Rydberg blockade on a 37-site patch of the square lattice, at detuning Δ = 0

37 atoms sit on a square grid of spacing 1 (dots are empty):
  .  .  1  2  3  .  .
  4  .  5  6  7  .  8
  9 10 11 12 13 14 15
 16 17 18 19 20 21 22
 23 24 25 26 27 28 29
 30  . 31 32 33  . 34
  .  . 35 36 37  .  .
A radius of 1.6 blockades 104 pairs. No such pair may be doubly excited. In units of half the Rabi frequency, H = −Σ σˣᵢ − Δk on the allowed configurations, where k counts excited atoms and Δ = 0. Bound the lowest energy E₀.

Bounds, including those on Hψ/ψ, ⟨k⟩ and the cliques' levels, are rounded outwards (lower ones down, upper ones up). Widths come from the printed bounds.

Keeping the blockade only inside the cliques {1,2,5,6}, {3,7}, {4,9,10}, {8,15}, {11,12,18,19}, {13,14,20,21}, {16,17,23,24}, {22}, {25}, {26,27,33}, {28,29,34}, {30}, {31,32,35,36}, {37} enlarges the space, which can only lower the energy. Each clique is then a superatom whose drive grows as √size, with lowest level −√4 = −2, −√3 > −1.733, −√2 > −1.415 and −√1 = −1, so E₀ ≥ −5×2 − 3×1.733 − 2×1.415 − 4×1 = −22.029.

Off-diagonal elements are ≤ 0, so E₀ ≥ min Hψ/ψ for any ψ > 0 (Barta). The N(k) configurations with k excitations leave at most F(k) atoms free to be excited. Take ψ = 0.62ᵏ. Then Hψ/ψ (last column) is lowest for an excited set that leaves the most free:
k | N | F | −k/0.62 − 0.62F ≥
0 | 1 | 37 | −22.94
1 | 37 | 34 | −22.7
2 | 562 | 31 | −22.45
3 | 4602 | 29 | −22.82
4 | 22,474 | 26 | −22.58
5 | 68,565 | 23 | −22.33
6 | 133,518 | 21 | −22.7
7 | 167,174 | 17 | −21.84
8 | 134,539 | 15 | −22.21
9 | 69,333 | 11 | −21.34
10 | 22,595 | 9 | −21.71
11 | 4544 | 5 | −20.85
12 | 545 | 3 | −21.22
13 | 36 | 1 | −21.59
14 | 1 | 0 | −22.59
So this ψ gives E₀ ≥ −22.94. From above, ψ = 0.5ᵏ weights the rows by N×0.25ᵏ, mostly k = 1 (2.9%), k = 2 (11.1%), k = 3 (22.7%), k = 4 (27.7%), k = 5 (21.1%), k = 6 (10.3%) and k = 7 (3.2%). The unrounded weights give ⟨k⟩ ≥ 3.995, so E₀ ≤ −(2/0.5)⟨k⟩ ≤ −15.98.

Now let ψ be any function of k. Barta gives E₀ ≥ −22.17 if every ratio r(k) = ψ(k+1)/ψ(k) has F(k)r(k) ≤ 22.17 − k/r(k−1). Rounding each down:
  r(0) = 22.17/37 → 0.599
  r(1) = (22.17 − 1/0.599)/34 → 0.602
  r(2) = (22.17 − 2/0.602)/31 → 0.607
  r(3) = (22.17 − 3/0.607)/29 → 0.594
  r(4) = (22.17 − 4/0.594)/26 → 0.593
  r(5) = (22.17 − 5/0.593)/23 → 0.597
  r(6) = (22.17 − 6/0.597)/21 → 0.577
  r(7) = (22.17 − 7/0.577)/17 → 0.59
  r(8) = (22.17 − 8/0.59)/15 → 0.574
  r(9) = (22.17 − 9/0.574)/11 → 0.59
  r(10) = (22.17 − 10/0.59)/9 → 0.58
  r(11) = (22.17 − 11/0.58)/5 → 0.64
  r(12) = (22.17 − 12/0.64)/3 → 1.14
  r(13) = (22.17 − 13/1.14)/1 → 10.766
and finally 22.17 − 14/10.766 ≈ 21 ≥ 0. This is a tridiagonal eigenproblem with squared off-diagonals (k+1)F(k) = 37, 68, 93, 116, 130, 138, 147, 136, 135, 110, 99, 60, 39, 14. Rayleigh's upper bound replaces F(k) by its mean (k+1)N(k+1)/N(k), giving 37, 60.8, 73.7, 78.1, 76.3, 70.1, 61.4, 51.5, 41.7, 32.6, 24.3, 17.3, 11.2, 5.44.

Or each excited atom brings its own factor:
atoms | neighbours | factor | true occupation ≈
4, 8, 30, 34 | 4: {9,10} | 0.77 | 0.33
1, 3, 35, 37 | 1: {2,5,6} | 0.71 | 0.29
9, 15, 23, 29 | 9: {4,10,16,17} | 0.48 | 0.09
2, 36 | 2: {1,3,5,6,7} | 0.36 | 0.05
16, 22 | 16: {9,10,17,23,24} | 0.65 | 0.20
5, 7, 31, 33 | 5: {1,2,6,10,11,12} | 0.54 | 0.08
10, 14, 24, 28 | 10: {4,5,9,11,16,17,18} | 0.41 | 0.03
11, 13, 25, 27 | 11: {5,6,10,12,17,18,19} | 0.66 | 0.16
6, 32 | 6: {1,2,3,5,7,11,12,13} | 0.27 | 0.02
12, 26 | 12: {5,6,7,11,13,18,19,20} | 0.45 | 0.06
17, 21 | 17: {9,10,11,16,18,23,24,25} | 0.43 | 0.04
18, 20 | 18: {10,11,12,17,19,24,25,26} | 0.47 | 0.08
19 | 19: {11,12,13,18,20,25,26,27} | 0.38 | 0.03
Of the 628,526 configurations, none is worse than the first of these three:
  {1,3,9,11,13,15,23,25,27,29,35,37} excited, none free: −4/0.71 − 4/0.48 − 4/0.66 ≥ −20.028
  {1,7,9,11,15,20,23,25,29,33,35} excited, none free: −2/0.71 − 2/0.54 − 4/0.48 − 2/0.66 − 1/0.47 ≥ −20.012
  {1,3,4,11,13,15,16,25,27,29,30,35,37} excited, none free: −4/0.71 − 2/0.77 − 4/0.66 − 2/0.48 − 1/0.65 ≥ −19.997
So E₀ ≥ −20.028, against −22.94 with one factor.

Barta's and Rayleigh's bounds, each optimized separately, with parameters counted after symmetry and widths relative to the 16.8021 that driving provably gains:
  ψ(k), from the two tridiagonal eigenvalues (14 parameters): [−22.1622, −16.0219], 37%
  a factor per excited atom (13 parameters, 3 s): [−19.9241, −16.7315], 19%
  × a function of k (26 parameters, 11 s): [−18.9480, −16.7416], 13%
  × a factor per free atom (37 parameters, 13 s): [−17.2529, −16.7967], 2.7%
  eigenvector (all 628,526 configurations, 6 s): [−16.8022, −16.8021]

Elsewhere ψ(k) gives [−8.01, −7.11] at Δ = −4, [−38.55, −30.87] at Δ = 2 and [−280.71, −280.27] at Δ = 20. For large Δ the ends approach −14Δ − 14/Δ and −14Δ − 5.44/Δ.